Counting the levels of a donor with a Gaussian central cell

In the continuum in three dimensions, H = −½∇² + V(r) in atomic units, with V(r) = −1/r − 2e^(−0.25r²). For E = −0.01, −0.02 and −0.04, limit the number N(ℓ) of levels below E with angular momentum ℓ, and the total Σ(2ℓ + 1)N(ℓ).

Limits and their constants are rounded outwards to the digits shown (lower ones down, upper ones up), before being turned into whole counts; bounds on q may have an extra margin. The tables' limits and the percentages come from the printed numbers.

In t = ln r, N(ℓ) counts the levels of −d²/dt² − q below −λ², where λ = ℓ + ½ and q = r²(E − V)/0.5. At E = −0.01, q = 2r − 0.02r² + 4r²e^(−0.25r²), which peaks at r ≈ 50 and vanishes at 100. As q ≤ 50.01 ≤ 7.5², only ℓ ≤ 6 can count (Hardy). Each nodal interval needs its own share of ∫q₊^p dt, where q₊ = max(q, 0) (Bargmann for p = 1, otherwise Glaser–Martin–Grosse–Thirring):
∫q₊ dt ≈ 108.00, times 1/2, gives N ≤ 54.01/λ
∫q₊² dt ≈ 3420.8, times 3/16, gives N ≤ 641.4/λ³
∫q₊⁴ dt ≈ 5722700, times 945/8192, gives N ≤ 660200/λ⁷
∫√q₊ dt ≈ 24.203, times 2/π, gives N ≤ 15.41, as V is monotonic (Calogero–Cohn)
Solvable wells in t, with y ∝ r^b, give both limits. Morse's c + A(2y − y²) has ⌈(√A − √(λ² − c))/|b| − ½⌉ levels. A negative count means none. Interval arithmetic proves:
(a) Aimed at ℓ = 0, y = r/50 allows q ≥ 50(2y − y²), so N ≥ ⌈6.571 − λ⌉.
(b) Aimed at ℓ = 4, y = r/50 allows q ≤ 6.37 + 44(2y − y²), so N ≤ ⌈6.134 − √(λ² − 6.37)⌉ for λ² > 6.37.
(c) Aimed at ℓ = 0, y = (r/43)^(3/4) allows q ≤ 53(2y − y²), so N ≤ ⌈9.207 − 4λ/3⌉.
The table has the three integral limits that depend on λ, which are to be rounded down, and the lettered ones, which are to be rounded up. Then come the range that all the limits prove, Calogero and Cohn's included, and the true N from a validated node count.
ℓ | p=1 | p=2 | p=4 | (a) | (b) | (c) | proved | N
0 | 108.1 | 5140 | 84600000 | 6.07 | none | 8.55 | 7–9 | 7
1 | 36.1 | 191 | 38700 | 5.07 | none | 7.21 | 6–8 | 6
2 | 21.7 | 41.1 | 1090 | 4.07 | none | 5.88 | 5–6 | 5
3 | 15.5 | 14.96 | 103 | 3.07 | 3.71 | 4.55 | 4 | 4
4 | 12.1 | 7.04 | 17.7 | 2.07 | 2.41 | 3.21 | 3 | 3
5 | 9.82 | 3.86 | 4.34 | 1.07 | 1.25 | 1.88 | 2 | 2
6 | 8.31 | 2.34 | 1.35 | 0.07 | 0.15 | 0.55 | 1 | 1
The total, 140, is bracketed by 7 + 18 + 25 + 28 + 27 + 22 + 13 = 140 and 9 + 24 + 30 + 28 + 27 + 22 + 13 = 153. For ℓ ≤ 6, Bargmann alone allows 737, and all the integrals 342. Numerically, as λ rises from ½, N drops at λ ≈ 1.33, 2.29, 2.84, 3.58, 4.57, 5.57 and 6.57. These have Σλ ≈ 26.75 and Σλ³ ≈ 635.0, which are 50% and 99% of their Lieb–Thirring limits, 54.01 and 641.4.

At E = −0.02, q = 2r − 0.04r² + 4r²e^(−0.25r²), which peaks at r ≈ 25 and vanishes at 50.0. As q ≤ 25.01 ≤ 5.5², only ℓ ≤ 4 can count. The integrals are about 58.000, 919.49, 365200 and 17.707, so N ≤ 29.01/λ, 172.5/λ³, 42130/λ⁷ and 11.28.
(a) Aimed at ℓ = 0, y = r/25 allows q ≥ 25(2y − y²), so N ≥ ⌈4.500 − λ⌉.
(b) Aimed at ℓ = 3, y = r/25 allows q ≤ 7.01 + 18(2y − y²), so N ≤ ⌈3.743 − √(λ² − 7.01)⌉ for λ² > 7.01.
(c) Aimed at ℓ = 0, y = (r/20)^(3/4) allows q ≤ 31(2y − y²), so N ≤ ⌈6.924 − 4λ/3⌉.
ℓ | p=1 | p=2 | p=4 | (a) | (b) | (c) | proved | N
0 | 58.1 | 1380 | 5400000 | 4.00 | none | 6.26 | 4–7 | 5
1 | 19.4 | 51.2 | 2470 | 3.00 | none | 4.93 | 3–5 | 4
2 | 11.7 | 11.1 | 69.1 | 2.00 | none | 3.60 | 2–4 | 3
3 | 8.29 | 4.03 | 6.55 | 1.00 | 1.46 | 2.26 | 1–2 | 2
4 | 6.45 | 1.90 | 1.13 | 0.00 | 0.11 | 0.93 | 0–1 | 1
The total, 55, is bracketed by 4 + 9 + 10 + 7 = 30 and 7 + 15 + 20 + 14 + 9 = 65.

At E = −0.04, q = 2r − 0.08r² + 4r²e^(−0.25r²), which peaks at r ≈ 12 and vanishes at 25.0. As q ≤ 12.51 ≤ 4.5², only ℓ ≤ 3 can count. The integrals are about 33.000, 291.93, 29612 and 13.129, so N ≤ 16.51/λ, 54.74/λ³, 3416/λ⁷ and 8.36.
(a) Aimed at ℓ = 0, y = r/12 allows q ≥ 12(2y − y²), so N ≥ ⌈2.964 − λ⌉.
(b) Aimed at ℓ = 0, y = (r/9.1)^(2/3) allows q ≤ 0.1 + 16(2y − y²), so N ≤ ⌈5.500 − 3√(λ² − 0.1)/2⌉.
ℓ | p=1 | p=2 | p=4 | (a) | (b) | proved | N
0 | 33.1 | 438 | 438000 | 2.46 | 4.92 | 3–5 | 4
1 | 11.1 | 16.3 | 200 | 1.46 | 3.31 | 2–4 | 3
2 | 6.61 | 3.51 | 5.60 | 0.46 | 1.79 | 1–2 | 2
3 | 4.72 | 1.28 | 0.54 | −0.54 | 0.28 | 0 | 0
The total, 23, is bracketed by 3 + 6 + 5 = 14 and 5 + 12 + 10 = 27.

Where the rounded working above lands on a short decimal, the bound is taken one unit further out, to allow for the digits not shown.